Raising a lower bound for paired electrons, a few operators at a time: 10 electrons in 8 orbitals of nitromethane with its C–H5, C–H6 and C–H7 bonds stretched to 1.90 Å

Nitromethane (CH₃NO₂, SMILES C[N+](=O)[O-], with its heavy atoms numbered from the left), with its C–H5, C–H6 and C–H7 bonds stretched from 1.09 to 1.90 Å. Bond lengths in Å: N–O3 1.20. We keep 10 electrons in 8 localized RHF/6-31G orbitals, and freeze the other 22. Filled in the mean field: 1 = s(O3), 2 = σ(C–H5), 3 = s(C), 4 = σ(H6–C–H7), 5 = π(N–O3). Empty: 6 = σ*(C–H5), 7 = σ*(C–H6), 8 = σ*(C–H7).

We keep only the states in which every orbital is empty or holds a pair (seniority zero), so that each orbital is a pseudospin. Let b_p remove the pair from orbital p, and n_p = b_p†b_p. Operators on different orbitals commute, b_p b_p = 0 and b_p b_p† = 1 − n_p. Then H = Σ ε_p n_p + Σ_(p<q) [V_pq n_p n_q + K_pq (b_p†b_q + b_q†b_p)], where ε is the energy of a pair, V the repulsion of two pairs and K the exchange integral. It is defined by these rounded values, in millihartree, and any others are zero.
ε1 = −7303, ε2 = −5379, ε3 = −6252, ε4 = −5285, ε5 = −6564, ε6 = −4847, ε7 = −4934, ε8 = −4759
V12 = 729, V13 = 735, V14 = 720, V15 = 2299, V16 = 710, V17 = 776, V18 = 672, V23 = 1349, V24 = 1144, V25 = 838, V26 = 1440, V27 = 1177, V28 = 1177, V34 = 1376, V35 = 842, V36 = 1427, V37 = 1497, V38 = 1497, V45 = 804, V46 = 1130, V47 = 1323, V48 = 1323, V56 = 813, V57 = 849, V58 = 778, V67 = 1172, V68 = 1172, V78 = 1163
K15 = 90, K16 = 1, K18 = 2, K23 = 64, K24 = 23, K25 = 6, K26 = 141, K27 = 29, K28 = 29, K34 = 84, K35 = 1, K36 = 48, K37 = 67, K38 = 67, K45 = 1, K46 = 9, K47 = 103, K48 = 103, K56 = 5, K57 = 1, K58 = 2, K67 = 15, K68 = 15, K78 = 17

E₀ is the lowest energy of this H for 5 pairs. Leaving out states can only raise the energy, so a lower bound for this H is not one for the whole active space. ⟨H⟩ is linear in the moments, the expectation values of normal-ordered products. As H is real, we can take the state to be real, so that a product and its adjoint have the same moment. Minimizing ⟨H⟩ over all values of the moments that meet a chosen set of necessary conditions is a semidefinite program, and gives a lower bound (the moment or sum-of-squares hierarchy, or bootstrap).

The conditions that we impose are:
- Products of occupations have the moments of some probability distribution over determinants with 5 pairs. Any other moment has the box bounds ±0.5.
- The square O†O has ⟨O†O⟩ ≥ 0 for every real combination O of the operators in a chosen basis, so that their moment matrix ⟨A†B⟩ is positive semidefinite. The basis can hold products of b, b† and n on up to two orbitals. The matrix has a block for each change in the number of pairs: b (with nb), b† (with nb†), b†b (with 1, n and nn), bb and b†b†. A moment enters the program when it first appears in H or in a condition, so a larger basis can bring new unknowns. So we test a candidate on the known part of its matrix, leaving out the operators whose products with it are new moments.

This H is small enough to diagonalize, so we do that first. To make a trial state, we take the main kets of the exact lowest state, and optimize and round their amplitudes. This trial state, which we don't normalize, gives an upper bound. Its kets list the orbitals that hold a pair.
ψ = 50|1 2 3 4 5⟩ − 12|1 3 4 5 6⟩ − 8|1 2 3 5 7⟩ − 8|1 2 3 5 8⟩ − 2|1 2 4 5 7⟩ + 2|1 3 5 6 7⟩ − 2|1 2 4 5 8⟩ + 2|1 3 5 6 8⟩ − |1 2 4 5 6⟩ − |1 3 4 5 7⟩ − |1 3 4 5 8⟩ + |1 2 5 7 8⟩
Its energy is U ≈ −20019.360, and its correlation energy, counted from its first ket, is 72. The orbitals hold 2.00, 1.89, 1.99, 1.90, 2.00, 0.11, 0.05 and 0.05 electrons, each rounded separately. By the gap we mean U minus the lower bound, and by a gain or loss a rise or fall of the lower bound. We also use E₀ to judge our progress and decide when to stop.

We start with an empty basis. The bound is then −20870.

At each step we look for single operators or small groups that would rule out the current minimizer, and shortlist them, mainly by cheap estimates that use ψ. We try each candidate by solving again, and keep the one that raises the bound most per operator. Those that we show or work through are picked afterwards: the winner, and a sample that favours large gains and violations. Choices are made before rounding, and ties or very near ties are broken arbitrarily. Gains, losses and computed bounds follow from the rounded gaps, so a very small gain or loss shows as zero. Moments, matrix entries, weights and other diagnostics are each rounded from unrounded values, so they can disagree in the last digits, or show as zero when small. Numbers are computed in floating point unless they are called proved. Proved bounds are rounded outwards, and the windows between them come from the printed numbers, as do percentages. By the minimizer we mean the optimal moments, taken near their analytic centre if they aren't unique.

The dual solution is a certificate: it writes ⟨H⟩ as the bound plus nonnegative terms, such as weighted squares. A term's slack is its value in ψ, so the slacks add up to the gap and show where the bound, or ψ, falls short. In a tight certificate, an operator's square can therefore have a large weight only if the operator nearly annihilates ψ. A certificate's split into squares isn't unique, so squares that we quote in different places can come from different splits. In tables, O combines the new operators, and perhaps some already in the basis, so that its square has a negative average at the minimizer.

Step 1. The gap is 851. We try 14 candidates, and show 6.
Terms with most slack, taking at most one from each block: 180(0.5 + ⟨b1†b5⟩) has 90; 168(0.5 + ⟨b3†b4⟩) has 86; 282(0.5 + ⟨b2†b6⟩) has 77.
The off-diagonal moments that lower the minimizer's energy most, relative to ψ, are ⟨b1†b5⟩ = −0.5 (0.00 in ψ; coefficient 180 in ⟨H⟩, counting every term with this moment), ⟨b3†b4⟩ = −0.5 (0.01 in ψ; coefficient 168 in ⟨H⟩) and ⟨b2†b6⟩ = −0.5 (−0.23 in ψ; coefficient 282 in ⟨H⟩).
add | O | ⟨O†O⟩ | in ψ | gain
n2, b2†b6 | b2†b6 + 0.4 n2 | −0.24 | 0.025 | 107
b2†, b4†, b5† | b2† + b4† + b5† | −3.0 | 0.12 | 30
b3†, b4†, b5† | b3† + b4† + b5† | −3.0 | 0.08 | 86
b3†, b4†, b7† | b3† + b4† + 0.6 b7† | −1.8 | 0.20 | 234
b3†, b4†, b8† | b3† + b4† + 0.6 b8† | −1.8 | 0.20 | 234
n1b5†, n5b1† | n1b5† + n5b1† | −1.0 | 0 | 90
We keep b3†, b4† and b7†. To see why b4† and b7† go together, note that b4†|1 2 3 5 7⟩ = b7†|1 2 3 4 5⟩. These kets have amplitudes −8 and 50 in ψ, so they cancel in b4† + 0.16 b7†. Its square averages to 0.025 in ψ, against 0.049 for b4† alone. The new certificate has b7† in the square of b4† + 0.65 b3† + 0.2 b7†, with weight 512, and its cross terms with b7† supply all of the coefficient 206 of ⟨b4†b7⟩ in ⟨H⟩.

Step 2. The gap is 617. We try 27 candidates, and show 9.
Terms with most slack: 180(0.5 + ⟨b1†b5⟩) has 90; 282(0.5 + ⟨b2†b6⟩) has 77.
(a) The minimizer has ⟨b3†b8⟩ = −0.5 (−0.04 in ψ; coefficient 134 in ⟨H⟩), ⟨b4†b8⟩ = −0.5 (−0.15 in ψ; coefficient 206 in ⟨H⟩), ⟨n3⟩ = 1.00, ⟨n4⟩ = 0.97, ⟨n8⟩ = 0.03 and ⟨b3†b4⟩ = 0.01. For O = b3† + 0.9 b4† + 0.7 b8†,
⟨O†O⟩ = [1 − ⟨n3⟩] + 0.81[1 − ⟨n4⟩] + 0.49[1 − ⟨n8⟩] + 1.8⟨b3†b4⟩ + 1.4⟨b3†b8⟩ + 1.26⟨b4†b8⟩ = 0.00 + 0.02 + 0.48 + 0.02 − 0.70 − 0.63 = −0.81, against 0.29 in ψ.
Adding b8† would constrain ⟨b4†b8⟩, ⟨b3†b8⟩ and ⟨b7†b8⟩, whose box-bound terms have slack 72 + 62 + 18 = 152. It gains 164.
(b) The minimizer has ⟨b3†b5⟩ = −0.5 (0.00 in ψ; coefficient 2 in ⟨H⟩) and ⟨n5⟩ = 1. For O = b3† + b5†,
⟨O†O⟩ = [1 − ⟨n3⟩] + [1 − ⟨n5⟩] + 2⟨b3†b5⟩ = 0.00 + 0.00 − 1.00 = −1.00, against less than 0.01 in ψ.
Adding b5† would constrain ⟨b3†b5⟩, ⟨b4†b5⟩ and ⟨b5†b7⟩, whose box-bound terms have slack 1 + 1 + 1 = 3. It gains 3. The new minimizer satisfies this square mainly by moving ⟨b3†b5⟩ from −0.5 to 0.00.
Gains from other candidates: n2 and b2†b6 → 106; b2 and b6 → 83; b2† → 115; b2† and b6† → 287; b2† and b8† → 306; n4b8† → 70; n7b6† → 10.
We keep b8†. Note that b4†|1 2 3 5 8⟩ = b8†|1 2 3 4 5⟩. These kets have amplitudes −8 and 50 in ψ, so they cancel in b4† + 0.16 b8†. Its square averages to 0.025 in ψ, against 0.049 for b4† alone. The new certificate has b8† in the square of b4† + 0.65 b3† + 0.2 b7† + 0.2 b8†, with weight 525, and its cross terms with b8† supply all of the coefficient 206 of ⟨b4†b8⟩ in ⟨H⟩.

Step 3. The gap is 453. We try 30 candidates, and show 10.
Terms with most slack: 180(0.5 + ⟨b1†b5⟩) has 90; 282(0.5 + ⟨b2†b6⟩) has 77.
(a) The minimizer has ⟨b2†b3⟩ = −0.5 (0.01 in ψ; coefficient 128 in ⟨H⟩), ⟨n2⟩ = 1 and ⟨n3⟩ = 0.99. For O = b2† + b3†,
⟨O†O⟩ = [1 − ⟨n2⟩] + [1 − ⟨n3⟩] + 2⟨b2†b3⟩ = 0.00 + 0.01 − 1.00 = −0.99, against 0.07 in ψ.
Adding b2† would constrain ⟨b2†b3⟩, ⟨b2†b7⟩, ⟨b2†b8⟩ and ⟨b2†b4⟩, whose box-bound terms have slack 65 + 28 + 28 + 23 = 144. It gains 142.
(b) The minimizer has ⟨b2†b6⟩ = −0.5 (−0.23 in ψ; coefficient 282 in ⟨H⟩), ⟨n6⟩ = 0 and ⟨n2n6⟩ = 0. For O = b2†b6 + 0.4 n2,
⟨O†O⟩ = [⟨n6⟩ − ⟨n2n6⟩] + 0.16⟨n2⟩ + 0.8⟨b2†b6⟩ = 0.00 + 0.16 − 0.40 = −0.24, against 0.025 in ψ.
Adding n2 and b2†b6 would constrain ⟨b2†b6⟩, whose box-bound term has slack 77. They gain 106.
Gains from other candidates: b2, b3 and b6 → 125; b1† → 2; b5† → 5; n8b1† → 2; n4b2† → 23; n8b5† → 2; n7b6† → 7; n7b8† → 2.
We keep b2†.

Step 4. The gap is 311. We try 31 candidates, and show 10.
Terms with most slack: 180(0.5 + ⟨b1†b5⟩) has 90; 282(0.5 + ⟨b2†b6⟩) has 77.
(a) The minimizer has ⟨b2†b6⟩ = −0.5 (−0.23 in ψ; coefficient 282 in ⟨H⟩), ⟨n2⟩ = 0.99 and ⟨n6⟩ = 0.01. For O = b6 + 0.4 b2,
⟨O†O⟩ = ⟨n6⟩ + 0.16⟨n2⟩ + 0.8⟨b2†b6⟩ = 0.01 + 0.16 − 0.40 = −0.23, against 0.025 in ψ.
Adding b2 and b6 would constrain ⟨b2†b6⟩, whose box-bound term has slack 77. They gain 61.
(b) The minimizer has ⟨b1†b8⟩ = −0.5 (0.00 in ψ; coefficient 4 in ⟨H⟩), ⟨n1⟩ = 1 and ⟨n8⟩ = 0.04. For O = b1† + 0.4 b8†,
⟨O†O⟩ = [1 − ⟨n1⟩] + 0.16[1 − ⟨n8⟩] + 0.8⟨b1†b8⟩ = 0.00 + 0.15 − 0.40 = −0.25, against 0.16 in ψ.
Adding b1† would bring in 4 new moments, and constrain ⟨b1†b8⟩, whose box-bound term has slack 2. It gains 2.
(c) The minimizer has ⟨b3†b6⟩ = −0.5 (−0.02 in ψ; coefficient 96 in ⟨H⟩), ⟨n3⟩ = 0.99 and ⟨b2†b3⟩ = 0.01. For O = b2† + b3† + 0.7 b6†,
⟨O†O⟩ = [1 − ⟨n2⟩] + [1 − ⟨n3⟩] + 0.49[1 − ⟨n6⟩] + 2⟨b2†b3⟩ + 1.4⟨b2†b6⟩ + 1.4⟨b3†b6⟩ = 0.01 + 0.01 + 0.49 + 0.02 − 0.70 − 0.70 = −0.87, against 0.19 in ψ.
Adding b6† would constrain ⟨b2†b6⟩, ⟨b3†b6⟩, ⟨b6†b7⟩, ⟨b6†b8⟩ and ⟨b4†b6⟩, whose box-bound terms have slack 77 + 46 + 15 + 15 + 9 = 162. It gains 182.
Gains from other candidates: n2 and b2†b6 → 90; b5† → 11; n2b6† and n6b2† → 96; n4b5† → 1; n7b5† → 1; n8b5† → 2; n7b8† → 2.
We keep b6†. Note that b2†|1 3 4 5 6⟩ = b6†|1 2 3 4 5⟩. These kets have amplitudes −12 and 50 in ψ, so they cancel in b2† + 0.24 b6†. Its square averages to 0.00095 in ψ, against 0.055 for b2† alone. The new certificate has b6† in the square of b2† + 0.34 b3† + 0.25 b6† + 0.07 b7† + …, with weight 565, and its cross terms with b6† supply all of the coefficient 282 of ⟨b2†b6⟩ in ⟨H⟩.

Step 5. The gap is 129.4. We try 28 candidates, and show 11.
(a) The minimizer has ⟨b1†b5⟩ = −0.5 (0.00 in ψ; coefficient 180 in ⟨H⟩), ⟨n1⟩ = 1, ⟨n5⟩ = 1 and ⟨n1n5⟩ = 1. For O = n1b5† + n5b1†,
⟨O†O⟩ = [⟨n1⟩ − ⟨n1n5⟩] + [⟨n5⟩ − ⟨n1n5⟩] + 2⟨b1†b5⟩ = 0.00 + 0.00 − 1.00 = −1.00, against 0 in ψ.
Adding n1b5† and n5b1† would bring in 12 new moments, and constrain ⟨b1†b5⟩, whose box-bound term has slack 90. They gain 90.0, though neither helps alone.
(b) For O = b1†b5 + 0.8 n1 − 0.6 n1n5,
⟨O†O⟩ = [⟨n5⟩ − ⟨n1n5⟩] + 0.64⟨n1⟩ + 0.36⟨n1n5⟩ + 1.6⟨b1†b5⟩ − 0.96⟨n1n5⟩ = 0.00 + 0.64 + 0.36 − 0.80 − 0.96 = −0.76, against 0.040 in ψ.
Adding n1, b1†b5 and n1n5 would constrain ⟨b1†b5⟩, whose box-bound term has slack 90. They gain 90.0.
Gains from other candidates: the constant and b1†b5 → 87.0; n1, b1†b5 and n5 → 90.0; b5, b6 and b8 → 9.8; b1† → 3.0; b5† → 16.0; n2b5† → 6.0; n6b7† → 3.4; n7b6† → 2.8; n8b6† → 2.8.
We keep n1b5† and n5b1†.

Step 6. The gap is 39.4. We try 28 candidates, and show 11.
Terms with most slack: 12(0.5 + ⟨b2†b5⟩) has 6; 11(0.5 + ⟨b6†b7⟩) has 5; 11(0.5 + ⟨b6†b8⟩) has 5.
(a) The minimizer has ⟨b2†b5⟩ = −0.5 (0.00 in ψ; coefficient 12 in ⟨H⟩), ⟨n1⟩ = 1, ⟨n2⟩ = 0.96, ⟨n5⟩ = 1, ⟨n1n2⟩ = 0.96, ⟨n1n5⟩ = 1 and ⟨n1b2†b5⟩ = 0. For O = b1†b2† + b1†b5†,
⟨O†O⟩ = [1 − ⟨n1⟩ − ⟨n2⟩ + ⟨n1n2⟩] + [1 − ⟨n1⟩ − ⟨n5⟩ + ⟨n1n5⟩] + 2[⟨b2†b5⟩ − ⟨n1b2†b5⟩] = 0.00 + 0.00 − 1.00 = −1.00, against 0 in ψ.
Adding b1†b2† and b1†b5† would constrain ⟨b2†b5⟩, whose box-bound term has slack 6.0. They gain 6.0.
(b) The minimizer has ⟨b6†b7⟩ = −0.5 (0.01 in ψ; coefficient 30 in ⟨H⟩), ⟨n6⟩ = 0.04 and ⟨n7⟩ = 0.04. For O = b6 + b7,
⟨O†O⟩ = ⟨n6⟩ + ⟨n7⟩ + 2⟨b6†b7⟩ = 0.04 + 0.04 − 1.00 = −0.92, against 0.091 in ψ.
Adding b6 and b7 would constrain ⟨b6†b7⟩, whose box-bound term has slack 5.5. They gain 4.8.
(c) The minimizer has ⟨b3†b5⟩ = −0.5 (0.00 in ψ; coefficient 2 in ⟨H⟩) and ⟨n3⟩ = 0.99. For O = b3† + b5†,
⟨O†O⟩ = [1 − ⟨n3⟩] + [1 − ⟨n5⟩] + 2⟨b3†b5⟩ = 0.01 + 0.00 − 1.00 = −0.99, against less than 0.01 in ψ.
Adding b5† would constrain ⟨b2†b5⟩, ⟨b5†b6⟩, ⟨b5†b8⟩, ⟨b3†b5⟩ and 2 more, whose box-bound terms have slack 6.0 + 5.0 + 2.0 + 1.0 + 2.0 = 16.0. It gains 16.0.
Gains from other candidates: b1†b2 and b1†b5 → 6.0; b5, b6 and b8 → 9.8; b1† → 3.0; n2b5† → 6.0; n6b5† → 5.0; n8b5† → 2.0; n7b6† → 2.8; n8b6† → 2.8.
We keep b5†.

Step 7. The gap is 23.37. We try 20 candidates, and show 10.
Terms with most slack: 11(0.5 + ⟨b6†b7⟩) has 5; 11(0.5 + ⟨b6†b8⟩) has 5; 8.5(0.5 − ⟨b7†b8⟩) has 4.0.
(a) The minimizer has ⟨b6†b7⟩ = −0.5 (0.01 in ψ; coefficient 30 in ⟨H⟩), ⟨n6⟩ = 0.04 and ⟨n6n7⟩ = 0.01. For O = n6b7† + 0.4 b6†,
⟨O†O⟩ = [⟨n6⟩ − ⟨n6n7⟩] + 0.16[1 − ⟨n6⟩] + 0.8⟨b6†b7⟩ = 0.03 + 0.15 − 0.40 = −0.22, against 0.21 in ψ.
Adding n6b7† would bring in 7 new moments, and constrain ⟨b6†b7⟩, whose box-bound term has slack 5.5. It gains 3.37.
(b) The minimizer has ⟨b6†b8⟩ = −0.5 (0.01 in ψ; coefficient 30 in ⟨H⟩), ⟨n8⟩ = 0.01 and ⟨n6n8⟩ = 0.01. For O = n6 + b6†b8,
⟨O†O⟩ = ⟨n6⟩ + [⟨n8⟩ − ⟨n6n8⟩] + 2⟨b6†b8⟩ = 0.04 + 0.00 − 1.00 = −0.96, against 0.09 in ψ.
Adding n6 and b6†b8 would constrain ⟨b6†b8⟩, whose box-bound term has slack 5.5. They gain 4.83.
(c) For O = n6b8† + 0.4 b6†,
⟨O†O⟩ = [⟨n6⟩ − ⟨n6n8⟩] + 0.16[1 − ⟨n6⟩] + 0.8⟨b6†b8⟩ = 0.03 + 0.15 − 0.40 = −0.22, against 0.21 in ψ.
Adding n6b8† would bring in 7 new moments, and constrain ⟨b6†b8⟩, whose box-bound term has slack 5.5. It gains 3.37.
Gains from other candidates: b6 and b8 → 4.78; b1† → 3.00; n7b6† → 2.80; n8b6† → 2.80; n7b8† → 2.36; n7b8† and n8b7† → 4.06; n8b7† → 2.36.
We keep n6b7†. The new certificate has n6b7† in the square of n6b7† + 0.2 b6†, with weight 26, and its cross terms with n6b7† supply 11 of the coefficient 30 of ⟨b6†b7⟩ in ⟨H⟩.

Step 8. The gap is 20.00. We try 25 candidates, and show 10.
(a) The minimizer has ⟨b7†b8⟩ = 0.5 (0.03 in ψ; coefficient 34 in ⟨H⟩), ⟨n7⟩ = 0.07 and ⟨n7n8⟩ = 0.01. For O = n7b8† − 0.5 b7†,
⟨O†O⟩ = [⟨n7⟩ − ⟨n7n8⟩] + 0.25[1 − ⟨n7⟩] − ⟨b7†b8⟩ = 0.06 + 0.23 − 0.50 = −0.21, against 0.24 in ψ.
Adding n7b8† would bring in 7 new moments, and constrain ⟨b7†b8⟩, whose box-bound term has slack 4.0. It gains 2.58.
(b) The minimizer has ⟨b1†b6⟩ = −0.5 (0.00 in ψ; coefficient 2 in ⟨H⟩), ⟨b1†b8⟩ = −0.5 (0.00 in ψ; coefficient 4 in ⟨H⟩), ⟨b6†b8⟩ = −0.5 (0.01 in ψ; coefficient 30 in ⟨H⟩), ⟨n1⟩ = 1, ⟨n6⟩ = 0.05 and ⟨n8⟩ = 0.01. For O = b1† + 0.5 b6† + 0.5 b8†,
⟨O†O⟩ = [1 − ⟨n1⟩] + 0.25[1 − ⟨n6⟩] + 0.25[1 − ⟨n8⟩] + ⟨b1†b6⟩ + ⟨b1†b8⟩ + 0.5⟨b6†b8⟩ = 0.00 + 0.24 + 0.25 − 0.50 − 0.50 − 0.25 = −0.76, against 0.48 in ψ.
Adding b1† would bring in 5 new moments, and constrain ⟨b1†b8⟩ and ⟨b1†b6⟩, whose box-bound terms have slack 2.0 + 1.0 = 3.0. It gains 3.00.
(c) The minimizer has ⟨b6†b7⟩ = −0.19. For O = b8 + 0.6 b6 − 0.6 b7,
⟨O†O⟩ = ⟨n8⟩ + 0.36⟨n6⟩ + 0.36⟨n7⟩ + 1.2⟨b6†b8⟩ − 1.2⟨b7†b8⟩ − 0.72⟨b6†b7⟩ = 0.01 + 0.02 + 0.03 − 0.60 − 0.60 + 0.14 = −1.00, against 0.03 in ψ.
Adding b6, b7 and b8 would constrain ⟨b6†b8⟩ and ⟨b7†b8⟩, whose box-bound terms have slack 5.3 + 4.0 = 9.3. They gain 10.58.
Gains from other candidates: n6 and b6†b8 → 4.66; b6 and b8 → 4.60; n6b1† → 1.00; n8b4† → 0.00; n8b6† → 3.05; n7b8† and n8b7† → 4.24; n8b7† → 2.48.
We keep b6, b7 and b8.

Step 9. The gap is 9.42. We try 30 candidates, and show 8.
Terms with most slack: the square of b3† + 0.58 b2† + 0.43 b4† + 0.18 b6† + … with weight 540 has 2.4; 4.0(0.5 + ⟨b1†b8⟩) has 2.0.
(a) The minimizer has ⟨b1†b8⟩ = −0.5 (0.00 in ψ; coefficient 4 in ⟨H⟩), ⟨n1⟩ = 1, ⟨n8⟩ = 0.03, ⟨n1n5⟩ = 1, ⟨n5n8⟩ = 0.03 and ⟨n5b1†b8⟩ = 0.00. For O = b5†b1 + b5†b8,
⟨O†O⟩ = [⟨n1⟩ − ⟨n1n5⟩] + [⟨n8⟩ − ⟨n5n8⟩] + 2[⟨b1†b8⟩ − ⟨n5b1†b8⟩] = 0.00 + 0.00 − 1.00 = −1.00, against 0 in ψ.
Adding b5†b1 and b5†b8 gains 2.00.
(b) The minimizer has ⟨b1†b6⟩ = −0.5 (0.00 in ψ; coefficient 2 in ⟨H⟩) and ⟨n6⟩ = 0.06. For O = b1† + 0.4 b6†,
⟨O†O⟩ = [1 − ⟨n1⟩] + 0.16[1 − ⟨n6⟩] + 0.8⟨b1†b6⟩ = 0.00 + 0.15 − 0.40 = −0.25, against 0.15 in ψ.
Adding b1† would bring in 5 new moments. It gains 3.00.
(c) The minimizer has ⟨n5⟩ = 1. For O = b1†b5† + b5†b8†,
⟨O†O⟩ = [1 − ⟨n1⟩ − ⟨n5⟩ + ⟨n1n5⟩] + [1 − ⟨n5⟩ − ⟨n8⟩ + ⟨n5n8⟩] + 2[⟨b1†b8⟩ − ⟨n5b1†b8⟩] = 0.00 + 0.00 − 1.00 = −1.00, against 0 in ψ.
Adding b1†b5† and b5†b8† gains 2.00.
Gains from other candidates: b1 → 2.65; b1 and n5b1 → 3.00; b2 → 0.86; n6b1† → 1.00; b1†b5† and b5†b6† → 1.00.
We keep b1†.

If a square averages to −v at the minimizer, forcing it up to zero should raise the bound by about kv²/2, where k is its stiffness. A new operator often gains more than that, since it allows other squares too. One extra solve gives the stiffness of every square: 1/k = gᵀ(∇²Φ)⁻¹g, where g is the gradient of that average with respect to the independent moments, and Φ = −μ Σ log det is the interior-point solver's barrier, summed over the blocks and scalar inequalities, at the central path's point with μ = gap/200. These estimates can be a poor guide, so we leave them out at steps where box bounds account for much of the gap, and out of a step's table, or its set of worked examples, if that has an estimate far above the gap.

Step 10. The gap is 6.42. We try 29 candidates, and show 11.
Slack in each block or other part of the certificate, leaving out any that rounds to zero: determinants 1.4, b 0.9, b† 4.1.
Terms with most slack: the square of b3† + 0.58 b2† + 0.43 b4† + 0.18 b6† + … with weight 540 has 2.4; the square of b6 + 0.68 b7 + 0.68 b8 with weight 7.8 has 0.9; 355⟨n1n2n4n5n7⟩ has 0.5.
(a) The minimizer has ⟨b6†b8⟩ = −0.040 (0.01 in ψ; coefficient 30 in ⟨H⟩), ⟨n4⟩ = 0.95, ⟨n6⟩ = 0.055, ⟨n8⟩ = 0.029, ⟨b4†b6⟩ = 0.01 and ⟨b4†b8⟩ = −0.157. For O = b8 + 0.5 b6 + 0.2 b4,
⟨O†O⟩ = ⟨n8⟩ + 0.25⟨n6⟩ + 0.04⟨n4⟩ + ⟨b6†b8⟩ + 0.4⟨b4†b8⟩ + 0.2⟨b4†b6⟩ = 0.0290 + 0.0138 + 0.0380 − 0.0400 − 0.0628 + 0.0020 = −0.0200, against 0.022 in ψ.
Adding b4 would give the enlarged matrix the lowest eigenvalue −0.027, whose eigenvector's square has stiffness 5900, which suggests a gain of 2.2. It gains 0.52.
(b) The minimizer has ⟨b3†b4⟩ = 0.020 (0.011 in ψ; coefficient 168 in ⟨H⟩). For A = n4b3† and B = b4†,
⟨A†A⟩ = ⟨n4⟩ − ⟨n3n4⟩ = 0
⟨A†B⟩ = ⟨b3†b4⟩ = 0.020, ⟨B†B⟩ = 1 − ⟨n4⟩ = 0.049
So O = A − 0.4B has ⟨O†O⟩ = −0.0082, against 0.0019 in ψ.
Adding n4b3† would bring in 9 new moments, and give eigenvalue −0.010 and stiffness 36000, so we expect 1.8. It gains 1.58.
(c) The minimizer has ⟨n3n6⟩ = 0.046 (0.054 in ψ) and ⟨b3†b7⟩ = −0.063 (−0.039 in ψ; coefficient 134 in ⟨H⟩). For A = b3†b6† and B = b6†b7†,
⟨A†A⟩ = 1 − ⟨n3⟩ − ⟨n6⟩ + ⟨n3n6⟩ = 0
⟨A†B⟩ = ⟨b3†b7⟩ − ⟨n6b3†b7⟩ = −0.062, ⟨B†B⟩ = 1 − ⟨n6⟩ − ⟨n7⟩ + ⟨n6n7⟩ = 0.93
So O = A + 0.07B has ⟨O†O⟩ = −0.0041, against 0.0023 in ψ.
Adding b3†b6† and b6†b7† would give eigenvalue −0.0041 and stiffness 18000, so we expect 0.15. They gain 0.17.
Gains from other candidates: the constant, b3†b4 and n4 → 1.58; the constant, b3†b4 and n4n5 → 1.58; b6†b2, n6 and b6†b7 → 0.58; b2 → 0.86; b3 → 0.11; n6b2 → 0.00; n8b7 → 0.07; n7b6† → 0.14.
We keep n4b3†. The new certificate has n4b3† in the square of n4b3† − 0.29 b4†, with weight 272.

Step 11. The gap is 4.84. We try 29 candidates, and show 9.
(a) The minimizer has ⟨b6†b8⟩ = −0.0397 (0.01 in ψ; coefficient 30 in ⟨H⟩), ⟨n6⟩ = 0.0554, ⟨n8⟩ = 0.0284, ⟨n3n4⟩ = 0.94, ⟨n4b3†b6⟩ = 0.005 and ⟨n4b3†b8⟩ = −0.046. For O = b8 + 0.7 b6 + 0.04 n4b3,
⟨O†O⟩ = ⟨n8⟩ + 0.49⟨n6⟩ + 0.0016⟨n3n4⟩ + 1.4⟨b6†b8⟩ + 0.08⟨n4b3†b8⟩ + 0.056⟨n4b3†b6⟩ = 0.02840 + 0.02715 + 0.00150 − 0.05558 − 0.00368 + 0.00028 = −0.00193, against 0.058 in ψ.
Adding n4b3 would give eigenvalue −0.0019 and stiffness 11000, so we expect 0.02. It gains 0.03.
(b) The minimizer has ⟨b6†b7⟩ = −0.040 (0.01 in ψ; coefficient 30 in ⟨H⟩), ⟨n2⟩ = 0.94, ⟨n7⟩ = 0.03, ⟨b2†b6⟩ = −0.22 and ⟨b2†b7⟩ = −0.03. For O = b6 + 0.8 b7 + 0.3 b2,
⟨O†O⟩ = ⟨n6⟩ + 0.64⟨n7⟩ + 0.09⟨n2⟩ + 1.6⟨b6†b7⟩ + 0.6⟨b2†b6⟩ + 0.48⟨b2†b7⟩ = 0.055 + 0.019 + 0.085 − 0.064 − 0.132 − 0.014 = −0.051, against 0.020 in ψ.
Adding b2 would give eigenvalue −0.040 and stiffness 7700, so we expect 6.2, except that a gain can't exceed the gap. It gains 0.93.
(c) The minimizer has ⟨b3†b6⟩ = −0.036 (−0.018 in ψ; coefficient 96 in ⟨H⟩), ⟨n3⟩ = 0.994, ⟨n4⟩ = 0.949, ⟨n3n4⟩ = 0.945 and ⟨n4n6⟩ = 0.054. For O = b3†b4† + 0.6 b4†b6†,
⟨O†O⟩ = [1 − ⟨n3⟩ − ⟨n4⟩ + ⟨n3n4⟩] + 0.36[1 − ⟨n4⟩ − ⟨n6⟩ + ⟨n4n6⟩] + 1.2[⟨b3†b6⟩ − ⟨n4b3†b6⟩] = 0.002 + 0.018 − 0.049 = −0.029, against 0.017 in ψ.
Adding b3†b4† and b4†b6† would give eigenvalue −0.022 and stiffness 1400, so we expect 0.34. They gain 0.32.
Gains from other candidates: b6†b2, n6 and b6†b7 → 0.54; b4 → 0.64; n6b4 → 0.00; n6b8 → 0.02; n4b6† → 0.32; n7b6† → 0.03.
We keep b2. Note that b6|1 3 4 5 6⟩ = b2|1 2 3 4 5⟩. These kets have amplitudes −12 and 50 in ψ, so they cancel in b6 + 0.24 b2. Its square averages to 0.00057 in ψ, against 0.055 for b6 alone. The new certificate has b2 in the square of b6 + 0.25 b2 + 0.16 b7 + 0.16 b8, with weight 38.

Step 12. The gap is 3.91. We try 28 candidates, and show 8.
Terms with most slack: the square of b4† + 0.54 b2† + 0.49 b3† + 0.2 b7† + … with weight 446 has 1.7.
Off the diagonal, the energy is lowered most by ⟨b3†b6⟩ = −0.040 (−0.018 in ψ; coefficient 96 in ⟨H⟩), ⟨b3†b7⟩ = −0.048 (−0.039 in ψ; coefficient 134 in ⟨H⟩) and ⟨b3†b8⟩ = −0.048 (−0.039 in ψ; coefficient 134 in ⟨H⟩).
add | lowest eigenvector of the enlarged matrix | eigenvalue −v | eigenvector's square in ψ | k | kv²/2 | gain
b4†b3, b4†b6 | 0.9 b4†b6 + 0.5 b4†b3 | −0.023 | 0.015 | 1100 | 0.29 | 0.23
b3 | 0.9 b6 + 0.2 b2 + 0.2 b7 + 0.05 b3 + … | −0.0026 | 0.0044 | 51000 | 0.17 | 0.11
b3, b4, n4b3 | 0.8 b6 + 0.3 b3 − 0.3 n4b3 + 0.3 b7 + … | −0.019 | 0.0055 | 4400 | 0.79 | 1.60
b3, n4b3 | 0.8 b6 + 0.4 b3 − 0.4 n4b3 + 0.2 b2 + … | −0.017 | 0.0083 | 2700 | 0.39 | 0.37
n2b3† | 0.9 n2b3† + 0.4 b3† − 0.3 b2† − 0.1 n4b3† | −0.0041 | 0.0054 | 33000 | 0.28 | 0.29
n4b2† | 0.7 b3† − 0.5 b2† + 0.5 n4b2† − 0.2 b4† + … | −0.0056 | 0.0011 | 24000 | 0.38 | 0.34
n4b6† | 0.8 b3† + 0.4 b6† − 0.4 n4b6† − 0.2 b4† + … | −0.018 | 0.0079 | 2700 | 0.44 | 0.33
b3†b4†, b4†b6† | 0.9 b3†b4† + 0.5 b4†b6† | −0.023 | 0.012 | 1400 | 0.37 | 0.33
We keep b3, b4 and n4b3. The new certificate has b3 in the square of b6 + 0.86 b7 + 0.86 b8 + 0.13 b3 + …, with weight 184, and its cross terms with b3 supply 41 of the coefficient 134 of ⟨b3†b7⟩ in ⟨H⟩.

Steps 13 to 15, showing only what we keep:
step | gap | add | O | ⟨O†O⟩ | in ψ | gain
13 | 2.311 | n7b8 | b7 − b8 + 0.7 n7b8 | −0.0017 | 0.00039 | 0.285
14 | 2.026 | n2b3† | n2b3† − 0.2 b2† | −0.0025 | 0.0035 | 0.190
15 | 1.836 | n2b6 | n2b6 + 0.04 b3 | −0.0019 | 0.00052 | 0.652

With 22 operators added, the bound is −20020.544 and the gap is 1.184. We stop here, because little is left to gain in this way.

Gains from completing one block: b†b → 0.334; b → 0.322; b† → 0.331; bb → 0.000; b†b† → 0.030.
Putting every allowed operator into the basis would leave a gap of 0.850.

For a proof in whole numbers, we take the conditions that we chose, and leave out operators or split blocks wherever that loses little. We then search for whole numbers near their sum-of-squares certificate for 20⟨H⟩, by lattice reduction and simulated annealing, having found nothing good enough for 10⟨H⟩. Each Gram matrix Z below is given by its lower triangle. It is positive semidefinite, since in Gaussian elimination every pivot is positive, and so Σ Z_AB ⟨A†B⟩ ≥ 0.

n2b6: 30091
b7: 0 11206
b8: 0 248 11201
b6: −11797 216 215 5962
n7b8: 0 5432 −5423 0 5546
b4: 0 1734 1746 59 0 529
b2: −2798 306 303 1421 0 91 350
b3: 509 393 411 −74 0 122 0 49
n4b3: 0 157 139 −79 0 45 −12 0 13
Pivots: 30091, 11206, 11196, 1329, 168, 0.05, 0.06, 2.3, 0.002

b3†: 9739
b5†: 20 8815
b1†: 0 1800 7651
b2†: 3600 120 0 5775
n4b3†: −1642 0 0 12 3611
b4†: 3222 20 0 369 −1664 1549
n2b3†: −461 0 0 −2320 624 0 1370
b6†: 1034 100 20 1399 79 121 −509 347
b7†: 947 20 0 274 −157 326 0 84 94
b8†: 929 40 40 277 −139 314 0 85 92 91
Pivots: 9739, 8815, 7283, 4443, 3248, 19, 73, 0.04, 0.07, 0.10

Subtract the averages of all these from 20⟨H⟩. For example, these coefficients of 20⟨H⟩ split as follows:
⟨b2†b6⟩: 5640 = 2842 (b) + 2798 (b†)
⟨b3†b4⟩: 3360 = 244 (b) + 3116 (b†)
⟨b3†b6⟩: 1920 = −148 (b) + 2068 (b†)
⟨b3†b7⟩: 2680 = 786 (b) + 1894 (b†)
⟨b3†b8⟩: 2680 = 822 (b) + 1858 (b†)
⟨b4†b7⟩: 4120 = 3468 (b) + 652 (b†)
⟨b4†b8⟩: 4120 = 3492 (b) + 628 (b†)
The part of the remainder that has only occupations is −34061 − 138409⟨n1⟩ − 102603⟨n2⟩ − 115350⟨n3⟩ − 105007⟨n4⟩ − 122465⟨n5⟩ − 102555⟨n6⟩ − 109792⟨n7⟩ − 106290⟨n8⟩ + 14580⟨n1n2⟩ + 14700⟨n1n3⟩ + 14400⟨n1n4⟩ + 45980⟨n1n5⟩ + 14200⟨n1n6⟩ + 15520⟨n1n7⟩ + 13440⟨n1n8⟩ + 27428⟨n2n3⟩ + 21632⟨n2n4⟩ + 16760⟨n2n5⟩ + 22303⟨n2n6⟩ + 23540⟨n2n7⟩ + 23540⟨n2n8⟩ + 27834⟨n3n4⟩ + 16840⟨n3n5⟩ + 28540⟨n3n6⟩ + 29940⟨n3n7⟩ + 29940⟨n3n8⟩ + 16080⟨n4n5⟩ + 22600⟨n4n6⟩ + 26460⟨n4n7⟩ + 26460⟨n4n8⟩ + 16260⟨n5n6⟩ + 16980⟨n5n7⟩ + 15560⟨n5n8⟩ + 23440⟨n6n7⟩ + 23440⟨n6n8⟩ + 28560⟨n7n8⟩ + 1248⟨n2n3n4⟩.
Its lowest values on determinants are −400413 on n1n2n3n4n5, −400413 on n1n3n4n5n6, −400412 on n1n2n3n5n7, −400410 on n1n2n3n5n8, −400405 on n1n2n4n5n7 and −400403 on n1n2n4n5n8.
Every other moment cancels.
So E₀ ≥ −400413/20. The computed bound was −20020.544, so this shorter proof gives up 0.106.

With the trial state, we have proved −20020.650 ≤ E₀ ≤ −20019.359, a window of 1.291, or 1.8% of ψ's correlation energy. Our earlier diagonalization gave E₀ ≈ −20020.209, so the lower bound is off by 0.441 and the upper by 0.850.